A donor with three different masses

The masses along x, y and z are 1, 1.25 and 2.5. In effective atomic units H = ½p_x² + 0.4p_y² + 0.2p_z² − 1/r. Enclose E, the second level with even parity under x → −x, odd parity under y → −y and odd parity under z → −z, in the 3D continuum.

Bounds are rounded outwards (lower ones down, upper ones up). Gaps and percentages come from the printed numbers.

Lowering every inverse mass to 0.4 leaves a Coulomb level with n = 4, so E ≥ −1/(2·0.4·4²) ≥ −0.07813.

To prove E ≥ ε, show that H − ε has at most one negative eigenvalue. For a share t of the kinetic energy, write H − ε = [t(p² + λ²)/2 − 1/r] + W. The bracket is diagonal in the Sturmians, which are Coulomb functions with the common exponent λ and ⟨1/r⟩ = 1. Its entries are tλn − 1, with n = radial nodes + ℓ + 1, so only the first few are negative. W is a sum of squares ‖Xψ‖². Projecting each Xψ on a few Sturmians can only lower it, and leaves a finite matrix (Bazley–Fox).

Take t = 0.4, λ = 0.52 and ε = −0.05409, so that W = 0.3p_x² + 0.2p_y² + 0.00001. Drop the last term, which is positive. Let c₁ to c₈ be ψ's coefficients on (nℓ, abs(m)) = (3d, 1), (4d, 1), (5d, 1), (5g, 3), (5g, 1), (6d, 1), (6g, 3), (6g, 1). The bracket is nonnegative on all others, and on these it gives
  −0.376c₁² − 0.168c₂² + 0.04c₃² + 0.04c₄² + 0.04c₅² + 0.248c₆² + 0.248c₇² + 0.248c₈².
Projected on n ≤ 5, the term in p_x² adds
  0.06500(c₁ + (2√6/15)c₂ − (√21/21)c₃ − √2 c₄ + (√14/7)c₅ − (√14/35)c₆ − (√5/5)c₇ + (√35/35)c₈)²
  + 0.06240(c₂ − (√21/14)c₆ − (√30/4)c₇ + (√210/28)c₈)².
The term in p_y² adds
  0.1317(c₁ + (17√6/114)c₂ − 0.1149c₃ + (25√2/76)c₄ + 0.5275c₅ − (2√14/133)c₆ + (5√5/76)c₇ + 0.1668c₈)²
  + 0.1396(c₂ + (9√14/119)c₃ − (√3/102)c₄ − (√21/238)c₅ − (4√21/119)c₆ + (5√30/68)c₇ + 0.4567c₈)²
  + 0.09439(c₃ − (√42/108)c₄ − (√6/36)c₅ + (√6/4)c₆ − (√105/54)c₇ − (√15/18)c₈)²
  + 0.05778(c₄ + (√10/10)c₇)²
  + 0.05778(c₅ + (√10/10)c₈)²
  + 0.05200(c₆)²
  + 0.05200(c₇)²
  + 0.05200(c₈)².
The sum has the diagonal −0.179, 0.0585, 0.150, 0.257, 0.153, 0.347, 0.465, 0.362. Eliminating c₈ down to c₁ gives the pivots 0.362, 0.464, 0.343, 0.150, 0.245, 0.139, 0.0061, −0.606. With only one negative pivot, E ≥ −0.05409.

Now every square is projected on n ≤ N + 1 and ℓ ≤ max ℓ + 1. The upper bound is Rayleigh–Ritz's on n ≤ N, with its own λ, and both are checked in interval arithmetic.
N | max ℓ | functions | λ | t | lower | upper | gap/binding | seconds, given λ
4 | 3 | 2 | 0.5 | 0.4 | −0.0534 | −0.0473 | 0.12 | 0.08
5 | 4 | 5 | 0.5 | 0.39 | −0.0524 | −0.0483 | 0.081 | 0.07
7 | 6 | 14 | 0.5 | 0.39 | −0.05061 | −0.05021 | 0.0079 | 0.08
9 | 8 | 30 | 0.6 | 0.28 | −0.050420 | −0.050376 | 8.7e-4 | 0.08
12 | 11 | 70 | 0.6 | 0.27 | −0.0503984 | −0.05039558 | 5.6e-5 | 0.1
16 | 12 | 154 | 0.8 | 0.15 | −0.050396045 | −0.050395941 | 2.1e-6 | 0.2
22 | 14 | 336 | 1 | 0.1 | −0.0503959871 | −0.0503959829 | 8.3e-8 | 0.5
The binding energy obeys 0.0503959829 ≤ −E ≤ 0.0503959871, and relative gaps use its lower end. The earlier lower bounds fall short of the best upper one by 55% (heaviest mass) and 7.3% (the worked projection).

At N = 12 and ε = −0.0503984, W = 0.365p_x² + 0.265p_y² + 0.065p_z² + 0.0017984. Without the term in p_x², the bound is −0.061; without p_y², the bound is −0.080; without p_z², the bound is −0.0589.

Keeping only the lowest angular momenta, at N = 12 and the same λ, with t searched afresh:
max ℓ | its weight in ψ at N = 22 (uncertified) | lower | upper
2 | 0.9480 | −0.0547 | −0.0475
4 | 0.0487 | −0.05066 | −0.05011
6 | 0.0031 | −0.050410 | −0.050376
8 | 1.5e-4 | −0.0503988 | −0.0503947

The best Ritz function's moments (uncertified) are ⟨1/r⟩ ≈ 0.101, ⟨x²⟩ ≈ 31.2, ⟨y²⟩ ≈ 85.3, ⟨z²⟩ ≈ 74.1, ⟨p_x²⟩ ≈ 0.0158, ⟨p_y²⟩ ≈ 0.0555 and ⟨p_z²⟩ ≈ 0.101.

Other levels, bounded the same way:
sector | level | lower | upper | level − E ≥ | ≤
even in x, even in y, even in z | 1 | −0.715848 | −0.715748 | −0.665453 | −0.665352
even in x, even in y, odd in z | 1 | −0.219996 | −0.219994 | −0.169601 | −0.169598
even in x, odd in y, even in z | 1 | −0.168795 | −0.168793 | −0.118400 | −0.118397
even in x, odd in y, odd in z | 1 | −0.088051 | −0.088045 | −0.037656 | −0.037649

Varying the mass along z:
mass along z | binding at least | at most
0.75 | 0.030265 | 0.030266
1.75 | 0.043560 | 0.043561
2.5 | 0.050395 | 0.050396
3.5 | 0.057586 | 0.057588